Weighted clusters for the spin-1/2 Heisenberg model in a field on the body-centred cubic lattice, h = 4

Spins 1/2 sit on the infinite body-centred cubic lattice. Its 3D cell has one site (A), and A(1,0,0) is A shifted by (1,0,0) cells. Each cell's four bonds are equivalent, with J = 1: A–A(1,0,0), A–A(0,1,0), A–A(0,0,1), A–A(1,1,1).
H = Σ J Sᵢ·Sⱼ − h Σ Sᶻᵢ counts each bond once, with h = 4 and ħ = 1. Bound the ground-state energy per site, e.

Bounds are rounded outwards (lower ones down, upper ones up), and a tiny safety margin can shift even round values. Unless stated otherwise, gaps and percentages come from the printed numbers.

Let c be the mean of ⟨S·S⟩ over the bonds and m that of ⟨Sᶻ⟩ over the sites. Then e = 4c − 4m. Let each bond take the field 0.5 |J| from each end. One bond splits by its total Sᶻ, with levels −0.75, 0.25, −0.25, 0.75. Term by term, e ≥ −4 × 0.75 = −3.0000.

Any state bounds e from above. These repeat a unit along the given cell vectors, perhaps with commuting or disjoint gates on top, so that interval arithmetic can evaluate them on the infinite lattice.
optimized unit | repeated by | e ≤
two unentangled spins | (1,1,0) (1,0,1) (0,1,1) | −1.5 + 10⁻⁶
two spins with 8 commuting gates exp(−iθSᶻSᶻ), one a bond, in local axes | (1,1,0) (1,0,1) (0,1,1) | −1.5738
one 16-site cluster | (2,2,0) (2,0,2) (0,2,2) | −1.5383
one 16-site cluster joined by four 4-site gates | (2,2,0) (2,0,2) (0,2,2) | −1.5598

For Anderson's cluster bound, spread one cell's total couplings, 4 for c and −4 for m, over the matching terms in a cluster, to make an operator W. Averaged over its symmetry copies, ⟨W⟩ = e in the ground state, so e ≥ λ for its lowest eigenvalue λ. The weights can be tuned, and other terms added with weights that cancel over equivalent places, since neither changes that average. These are six of 43 clusters tried with tuned weights, each the best trade-off of bound and simplicity in its size range, except V, picked as a weaker contrast:
I, A with four of its eight neighbours: A, A(−1,0,0), A(0,−1,0), A(0,0,−1), A(1,1,1)
II, A with six of its eight neighbours: A, A(0,−1,0), A(0,0,−1), A(1,1,1), A(0,1,0), A(0,0,1), A(−1,−1,−1)
III, A with its eight neighbours: A, A(1,0,0), A(−1,0,0), A(0,1,0), A(0,−1,0), A(0,0,1), A(0,0,−1), A(1,1,1), A(−1,−1,−1)
IV, A with its eight neighbours and three further sites: A, A(−1,0,0), A(1,0,0), A(0,−1,0), A(0,0,−1), A(1,1,1), A(0,1,0), A(0,0,1), A(−1,−1,−1), A(−1,−1,0), A(−1,0,−1), A(0,1,1)
V, a bond with eight of its 14 neighbours and two further sites: A, A(1,0,0), A(−1,0,0), A(2,0,0), A(−2,0,0), A(3,0,0), A(0,−1,0), A(0,0,−1), A(1,1,0), A(1,0,1), A(0,−1,−1), A(1,1,1)
VI, A with its eight neighbours and four further sites: A, A(−1,0,0), A(1,0,0), A(0,−1,0), A(0,0,−1), A(1,1,1), A(0,1,0), A(0,0,1), A(−1,−1,−1), A(−1,−1,0), A(−1,0,−1), A(0,1,1), A(−2,0,0)

The table has certified lower bounds on e, with the number of free weights in brackets. The gap is from a row's best bound to the best trial state's energy, relative to that energy's magnitude, 1.5738.
cluster | sites | bonds | equal weights | tuned weights | added pair terms | added three-site terms | gap | seconds
I | 5 | 4 | −2.7001 | −1.8837 (1) | none free | none free | 20% | 0.2
II | 7 | 6 | −2.7620 | −1.7620 (1) | none free | none free | 12% | 1
III | 9 | 8 | −2.8056 | −1.6890 (1) | none free | none free | 7.3% | 3
IV | 12 | 20 | −2.0219 | −1.6781 (11) | −1.6603 (43) | −1.6567 (211)* | 5.3% | 53
V | 12 | 17 | −1.9245 | −1.7439 (7) | −1.7171 (23) | −1.7083 (65) | 8.5% | 27
VI | 13 | 21 | −2.0349 | −1.6757 (13) | −1.6531 (53) | not run | 5.0% | 13
A * marks a search that stopped early. On VI, tuned weights close 78% of the gap from −2.0349 and added pair terms 4.9%. The 9 sites of III beat the 12 of V by 0.0193.

Number the sites of IV from 1 to 12. Each row's terms share its weight evenly.
for | terms | equal weight | mean in a ground state of that W | tuned weight
c | 1–2 | 0.2 | −0.296 | 0.49
c | 1–3 | 0.2 | −0.300 | 0.42
c | 1–4, 1–5, 1–6 | 0.6 | −0.305 | 1.3
c | 1–7, 1–8, 1–9 | 0.6 | −0.301 | 1.36
c | 2–10, 2–11, 2–12 | 0.6 | −0.337 | 0.14
c | 4–10, 5–11, 6–12 | 0.6 | −0.397 | 0.08
c | 7–11, 7–12, 8–10, 8–12, 9–10, 9–11 | 1.2 | −0.360 | 0.21
m | 1 | −1/3 | −0.331 | −1.98
m | 2 | −1/3 | 0.354 | −0.3
m | 3 | −1/3 | 0.478 | −0.18
m | 4, 5, 6 | −1 | 0.411 | −0.61
m | 7, 8, 9 | −1 | 0.376 | −0.72
m | 10, 11, 12 | −1 | −0.287 | −0.21
Equal weights let m be −0.331 on site 1 but 0.478 on the equivalent site 3. Tuning gives these two terms the weights −2.0 and −0.18, and both means become 0.219 in a mixture of the tuned W's lowest states. For total Sᶻ = 1, 2, 3, 4, 5, W's lowest levels are −1.6466, −1.6777, −1.6784, −1.6439, −1.5574, and no other sector goes below the least of them. With these rounded weights, interval Cholesky factorization proves W ≥ −1.6785, so e ≥ −1.6785. The table's −1.6781 comes from a separate certificate, with the weights tuned to seven decimals.

That optimum still tells apart operators that the lattice makes equivalent. Added terms equalize the sets (a), (b) and (c) in turn, each the best of up to four tried, using 13 of the 32 further free weights.
set | added terms | mean just before its turn | weight
(a) | SˣSˣ + SʸSʸ on 1–10, 1–11, 1–12 | 0.179 | −0.636
(a) | SˣSˣ + SʸSʸ on 2–7, 2–8, 2–9 | 0.211 | 0.112
(a) | SˣSˣ + SʸSʸ on 3–4, 3–5, 3–6 | 0.219 | 0.212
(a) | SˣSˣ + SʸSʸ on 4–8, 4–9, 5–7, 5–9, 6–7, 6–8 | 0.215 | 0.312
(b) | SˣSˣ + SʸSʸ on 1–2 | −0.215 | 0.3
(b) | SˣSˣ + SʸSʸ on 1–3 | −0.216 | 0.137
(b) | SˣSˣ + SʸSʸ on 1–4, 1–5, 1–6 | −0.216 | 0.349
(b) | SˣSˣ + SʸSʸ on 1–7, 1–8, 1–9 | −0.215 | 0.399
(b) | SˣSˣ + SʸSʸ on 2–10, 2–11, 2–12 | −0.218 | −0.34
(b) | SˣSˣ + SʸSʸ on 4–10, 5–11, 6–12 | −0.218 | −0.289
(b) | SˣSˣ + SʸSʸ on 7–11, 7–12, 8–10, 8–12, 9–10, 9–11 | −0.218 | −0.556
(c) | Sᶻ₂Sᶻ₄, Sᶻ₂Sᶻ₅, Sᶻ₂Sᶻ₆ | 0.031 | 0.022
(c) | Sᶻ₃Sᶻ₇, Sᶻ₃Sᶻ₈, Sᶻ₃Sᶻ₉ | 0.030 | −0.052
(c) | Sᶻ₄Sᶻ₅, Sᶻ₄Sᶻ₆, Sᶻ₅Sᶻ₆ | 0.030 | −0.057
(c) | Sᶻ₇Sᶻ₈, Sᶻ₇Sᶻ₉, Sᶻ₈Sᶻ₉ | 0.031 | 0.014
(c) | Sᶻ₁₀Sᶻ₁₁, Sᶻ₁₀Sᶻ₁₂, Sᶻ₁₁Sᶻ₁₂ | 0.052 | 0.073
The 13 earlier weights are now 0.322, 0.396, 1.223, 1.211, 0.267, 0.19, 0.391, −2.228, −0.251, −0.144, −0.508, −0.599, −0.27. With this rounding, W ≥ −1.6610, so e ≥ −1.6610, a gain of 0.0175. With unrounded weights, the three steps bring 84%, 11% and 5% of the gain. The table's −1.6603 comes from a separate certificate, with all 43 free weights tuned to seven decimals.

The best lower bound is the table's entry for VI with added pair terms, whose certificate isn't printed. So −1.6531 ≤ e ≤ −1.5738, which is 0.0738 to 0.1531 below the unentangled state's −1.5. Diagonalizing 16 sites with periods (2,2,0) (2,0,2) (0,2,2) gives an uncertified −1.6250.
uncertified mean | optimum of cluster VI | best trial state | difference × coefficient in e
c | −0.1976 | −0.1681 | 0.1180
m | 0.2157 | 0.2253 | −0.0384
The last column adds up to 0.0796, which differs from cluster VI's gap of 0.0793 owing to rounding.

Retuning cluster IV, without added terms, at other values of h gives these bounds, beside its uncertified means:
h | e ≥ | c | m
1 | −1.2763 | −0.31 | 0.05
2 | −1.3562 | −0.29 | 0.11
3 | −1.4917 | −0.25 | 0.17
5 | −1.9230 | −0.15 | 0.26
6 | −2.2277 | −0.06 | 0.33
8 | −3.0001 | 0.16 | 0.46
Used as a trial state at another h, the original ground state has energy e + (−m)(h − 4), which can't be below that row's bound. Since e ≤ −1.5738, h = 6 gives m ≤ (−2.2277 + 1.5738)/(−2) ≤ 0.327 and h = 2 gives m ≥ (−1.3562 + 1.5738)/2 ≥ 0.108.